Closed-form bounds for a 15-site piece of the square lattice in the Hubbard model

The sites, with one orbital each, lie on a square grid:

 1   2   3   4
 5   6   7   8
         9  10  11  12
            13  14  15

The 20 nearest-neighbour bonds are 1–2–3–4, 5–6–7–8, 9–10–11–12, 13–14–15, 1–5, 2–6, 3–7, 4–8, 7–9, 8–10, 10–13, 11–14 and 12–15. The Hamiltonian is H = −t Σ hᵢⱼ + U Σ nᵢ↑nᵢ↓, where hᵢⱼ = Σσ (c†ᵢσ cⱼσ + h.c.) hops along a bond. Here t = 1 and U = 12, so energies are in units of t.

We bracket E₀, the lowest energy of this finite lattice model with 15 electrons, from the bond graph and its spectrum. Working figures are rounded, while bounds come from interval arithmetic.

Bounds are rounded outwards (lower ones down, upper ones up), and working figures to the nearest. Gaps and percentages come from the printed bounds, and a percentage after “at least” is rounded down.

The graph is bipartite, with the eight sites 1, 3, 6, 8, 9, 11, 13 and 15 on one sublattice and seven on the other, so by Lieb's theorem the ground state has spin 1/2. Its adjacency matrix A has one zero eigenvalue, and the others are ±x, where y = x² solves y⁷ − 20y⁶ + 141y⁵ − 429y⁴ + 573y³ − 326y² + 73y − 5 = 0. So x = 2.88664, 2.43833, 1.81015, 1.18831, 0.79033, 0.53543 and 0.34902. Dropping the repulsion gives E₀ ≥ −2Σx ≥ −19.997.

At half filling the repulsion equals 6Σ(nᵢ − 1)². Give each site all of its repulsion and half of each hop. Its d neighbours act as one orbital with hopping √d/2, so that star's lowest energy is 3 − √(9 + d). With seven of degree 2, six of degree 3 and two of degree 4, E₀ ≥ −7×0.3167 − 6×0.4642 − 2×0.6056 = −6.2133.

Langer and Mattis's bound splits H − 45 by spin, into two copies of Tσ + 3Σsᵢ(nᵢσ − ½), where Tσ is one spin's hopping and sᵢ = 2nᵢ,−σ − 1 = ±1 is conserved. With s the diagonal matrix of those signs, each is at least −½tr√(A² + 9 − 3(As + sA)). Changing sign on one sublattice reverses only the last term, so by concavity it can be dropped:
E₀ ≥ 45 − tr√(A² + 9) ≈ 45 − 2(4.1633 + 3.8659 + 3.5038 + 3.2268 + 3.1024 + 3.0474 + 3.0202) − 3 = −5.8596, and the certified bound is E₀ ≥ −5.860.

Counting closed walks avoids the eigenvalues. From tr A² = 40, Jensen's inequality gives E₀ ≥ 45 − 15√(8/3 + 9) ≥ −6.235. The graph has 20 bonds, 37 two-bond paths, 67 three-bond paths, 14 three-armed stars, six 4-cycles, 22 tailed 4-cycles and four 6-cycles, so tr A⁴ = 2×20 + 4×37 + 8×6 = 236 and tr A⁶ = 2×20 + 12×37 + 6×67 + 12×14 + 48×6 + 12×22 + 12×4 = 1654. The Gauss rule with these moments of y = x² has nodes at the roots of 970y² − 7685y + 5232, 0.7522 and 7.1705, with weights 10.5258 and 4.4742. It can only overestimate √(y + 9), whose fourth derivative is negative, so E₀ ≥ −5.863, which recovers 99% of the 0.375 that Jensen lost.

For upper bounds, let the two spins fill the negative levels of −A with opposite staggered potentials ±Δ. At Δ = 5.8, with ω = √(x² + Δ²), each eigenvalue ±x contributes −x²/ω to the hopping energy and Δ/ω to the total staggered moment.

x | eigenvalues | ω | x²/ω | Δ/ω
2.88664 | 2 | 6.47863 | 1.28618 | 0.89525
2.43833 | 2 | 6.29170 | 0.94497 | 0.92185
1.81015 | 2 | 6.07591 | 0.53928 | 0.95459
1.18831 | 2 | 5.92048 | 0.23851 | 0.97965
0.79033 | 2 | 5.85360 | 0.10671 | 0.99084
0.53543 | 2 | 5.82466 | 0.04922 | 0.99577
0.34902 | 2 | 5.81049 | 0.02096 | 0.99819
0.00000 | 1 | 5.80000 | 0.00000 | 1.00000

The hopping energy is −6.37166, and the moment per site is m = 0.964819. Each site's double occupancy is (1 − mᵢ²)/4, and uneven moments only lower the total, so this spin-density wave's repulsion is at most 45(1 − m²) ≈ 3.11059, and E₀ ≤ −3.261. A self-consistent unrestricted determinant reaches −3.264, with |n↑ − n↓| = 0.97 (1, 4, 5, 9, 12, 13, 15), 0.96 (2, 3, 6, 8, 11, 14) and 0.95 (7, 10) on the sites in brackets.

A product of singlets puts the two-electron ground state on 2–3, 4–8, 5–6, 7–9, 10–13, 11–14 and 12–15 (6 − √40 = −0.32456 each), and leaves one electron on site 1. The other 13 bonds average to zero, so E₀ ≤ −2.271.

With the unrestricted determinant, −5.860 ≤ E₀ ≤ −3.264, a gap of 80% of that state's binding energy from separate sites. A matrix-product state of bond dimension 200 reaches −4.098, so at least 32% of that gap is on the upper side. The ground state is also a trial state at any other U′, with energy E₀ + (U′ − 12)D, where D = Σ⟨nᵢ↑nᵢ↓⟩. Langer and Mattis's bound is −9.418 at U′ = 6 and −2.601 at U′ = 30, so (−2.601 + 4.098)/18 ≤ D ≤ (−4.098 + 9.418)/6. The mean double occupancy D/15 therefore lies between 0.005 and 0.060.